18 spin-polarized electrons on Haldane's sphere at 2l = 37 with Coulomb repulsion in the n = 2 level

N = 18 spin-polarized electrons share the 38 orbitals of one Landau level on a sphere, a finite shell with l = 37/2. That is the value 2l = 2 N + 1 of the anti-Pfaffian ν = 1/2 state. With n_m the number of pairs of angular momentum 2l − m (m odd), and Haldane's pseudopotentials V_m as coefficients,
H = 0.4028 n₁ + 0.3614 n₃ + 0.3034 n₅ + 0.2425 n₇ + 0.2117 n₉ + 0.1919 n₁₁ + 0.1779 n₁₃ + 0.1674 n₁₅ + 0.1593 n₁₇ + 0.1529 n₁₉ + 0.1478 n₂₁ + 0.1437 n₂₃ + 0.1404 n₂₅ + 0.1377 n₂₇ + 0.1356 n₂₉ + 0.134 n₃₁ + 0.1329 n₃₃ + 0.1322 n₃₅ + 0.1319 n₃₇.
These are the rounded values for 1/r (in units of e²/εℓ) in the n = 2 Landau level, with r the chord in magnetic lengths ℓ and radius √(33/2). There is no neutralizing background. Bound the ground-state energy E.

Bounds are rounded outwards (lower ones down, upper ones up), and the certificate's constant down. Gaps come from the printed numbers.

The 19 numbers n_m ≥ 0 sum to 153. Spread evenly over the pair states they give 35.043, the mean energy of all 3.4×10¹⁰ states. The occupations 11100000000001111111111110000000000111 of the L_z orbitals give E ≤ 33.894. An unrestricted determinant (0.3 s) gives E ≤ 33.857. Gaps to the best upper bound are given as shares of the 1.186 gained below that mean.

Minimizing ⟨H⟩ over mean n_m, under conditions that every state obeys, bounds E from below. The rank-k density multipole has the square G_k = 18 + 2 Σ R_k(m) n_m ≥ 0, where the 6j symbol in R_k(m) = 38(−1)^m{37/2 37/2 37−m; 37/2 37/2 k} makes it a polynomial in x = (37 − m)(38 − m)/721.5 − 1: R₁ = x, R₂ = (1443 x² + 2 x − 481)/960.
With G₁ alone, the minimum 28.878 has n₁₁ ≈ 118.59 and n₁₃ = 585/17, where R₁ ≈ −0.027, −0.168 and G₁ = 0. Dually, with rounded multipliers, every V_m ≥ 0.1945 + 0.0990 R₁, and Σ R_k n_m ≥ −9, so E ≥ 153·0.1945 − 9·0.0990 ≥ 28.867.
With G₁ and G₂ alone, the minimum 32.027 has n₇ ≈ 85.21, n₉ ≈ 30.36 and n₃₇ ≈ 37.43, where R₂ ≈ −0.375, −0.477, 1.000 and G₁ = G₂ = 0. Dually, again with rounded multipliers, every V_m ≥ 0.2217 + 0.1504 R₁ + 0.0606 R₂, so E ≥ 153·0.2217 − 9·0.2110 ≥ 32.021.
With G₁, …, G₃ alone, the minimum 32.990 has n₁ ≈ 21.12, n₉ ≈ 83.14, n₂₃ ≈ 12.05 and n₂₅ ≈ 36.69, where R₃ ≈ 0.256, −0.188, 0.175, −0.025 and G₁ = G₂ = G₃ = 0.
With G₁, …, G₆ alone, the minimum 33.020 has n₁ ≈ 21.80, n₉ ≈ 79.22, n₂₁ ≈ 35.42, n₂₃ ≈ 4.30 and n₃₇ ≈ 12.26, where R₆ ≈ −0.418, −0.201, 0.125, −0.146, 1.000 and G₁ = G₂ = G₃ = G₆ = 0.
Each row gives the bound, and the multipole that its minimum violates most, both from unrounded n_m.
conditions | E ≥ | gap | worst multipole | time
G_k, k ≤ 1 | 28.878 | 420% | G₂ = −132 | <1 ms
G_k, k ≤ 2 | 32.027 | 154% | G₃ = −133 | 1 ms
G_k, k ≤ 3 | 32.990 | 73% | G₆ = −63 | 1 ms
G_k, k ≤ 4 | 32.990 | 73% | G₆ = −63 | 2 ms
G_k, k ≤ 5 | 32.990 | 73% | G₆ = −63 | 2 ms
G_k, k ≤ 6 | 33.020 | 71% | G₇ = −91 | 2 ms
G_k, k ≤ 8 | 33.180 | 57% | G₉ = −43 | 4 ms
G_k, k ≤ 10 | 33.283 | 48% | G₁₃ = −25 | 7 ms
G_k, k ≤ 12 | 33.283 | 48% | G₁₃ = −25 | 8 ms
G_k, k ≤ 16 | 33.296 | 47% | G₁₉ = −14 | 20 ms
G_k, k ≤ 20 | 33.299 | 47% | G₂₆ = −10 | 30 ms
G_k, k ≤ 28 | 33.299 | 47% | all ≥ 0 | 50 ms
Onsager's choice, subtracting the potential's own multipole expansion, gives 31.948 (gap 161%).

A rounded certificate for the full linear program subtracts
0.0842 G₁ + 0.0412 G₂ + 0.0106 G₃ + 0.0035 G₅ + 0.0102 G₆ + 0.0119 G₇ + 0.0082 G₈ + 0.003 G₉ + 0.0008 G₁₂ + 0.0015 G₁₃ + 0.0011 G₁₄ + 0.0004 G₁₉ + 0.0002 G₂₀
from H, leaving the constant −3.182400 and pair energies ≥ 0.238383. So E ≥ 153·0.238383 − 3.182400 ≥ 33.290. The best trial state's excess of 0.567 over that sits, by unrounded values, in G₂ (16%), G₇ (16%), G₈ (15%), G₁ (13%), G₆ (12%) and G₃ (7%), with the other 21% in smaller terms. The unrounded certificate, which isn't printed, proves the stronger 33.299.

For cubic O, O†O + OO† has no three-body part, so it constrains the n_m too. Its positivity for O = a†a†a† (T1: 51 blocks up to 6×6, 0.1 s) gives 33.519 (gap 28%). Adding O = a†a†a (T2: 55 blocks up to 19×19, 0.4 s) gives 33.616 (gap 20%). In all, 33.616 ≤ E ≤ 33.857, with the lower bound from the run with T2, whose own certificate isn't printed.

The mean n_m for m ≤ 19 at each optimum, and the structure factor from all the unrounded n_m (uncertified):
m | x | spread evenly | linear program | + T1, T2 | best trial
1 | 0.85 | 15.89 | 18.52 | 15.52 | 14.74
3 | 0.65 | 15.02 | 4.78 | 8.41 | 10.37
5 | 0.46 | 14.15 | 0 | 8.15 | 11.08
7 | 0.29 | 13.28 | 33.63 | 19.73 | 14.61
9 | 0.13 | 12.41 | 1.90 | 14.62 | 16.05
11 | −0.03 | 11.53 | 24.60 | 16.72 | 15.61
13 | −0.17 | 10.66 | 19.64 | 13.38 | 13.48
15 | −0.30 | 9.79 | 11.18 | 10.83 | 10.67
17 | −0.42 | 8.92 | 5.75 | 8.08 | 8.08
19 | −0.53 | 8.05 | 0 | 5.47 | 5.94
G_k/18 for k = 1, …, 12, linear program: 0, 0, 0, 3.33, 0, 0, 0, 0, 0, 0.71, 2.07, 0.
+ T1, T2: 0.002, 0.04, 0.18, 2.14, 0.43, 0.27, 0.22, 0.32, 0.53, 0.76, 0.74, 0.58.
Best trial: 0.05, 0.13, 0.20, 1.86, 0.31, 0.36, 0.41, 0.57, 0.52, 0.63, 0.60, 0.62.

Adding ⟨H⟩ ≤ 33.857 and extremizing each quantity proves that every ground state has 9.59 ≤ ⟨n₁⟩ ≤ 18.34, 5.34 ≤ ⟨n₃⟩ ≤ 18.45, 3.64 ≤ ⟨G₄⟩ ≤ 42.55 and G₁ ≤ 3.09. As L(L + 1) = 360.75 G₁, its angular momentum is L ≤ 32, out of a possible 180.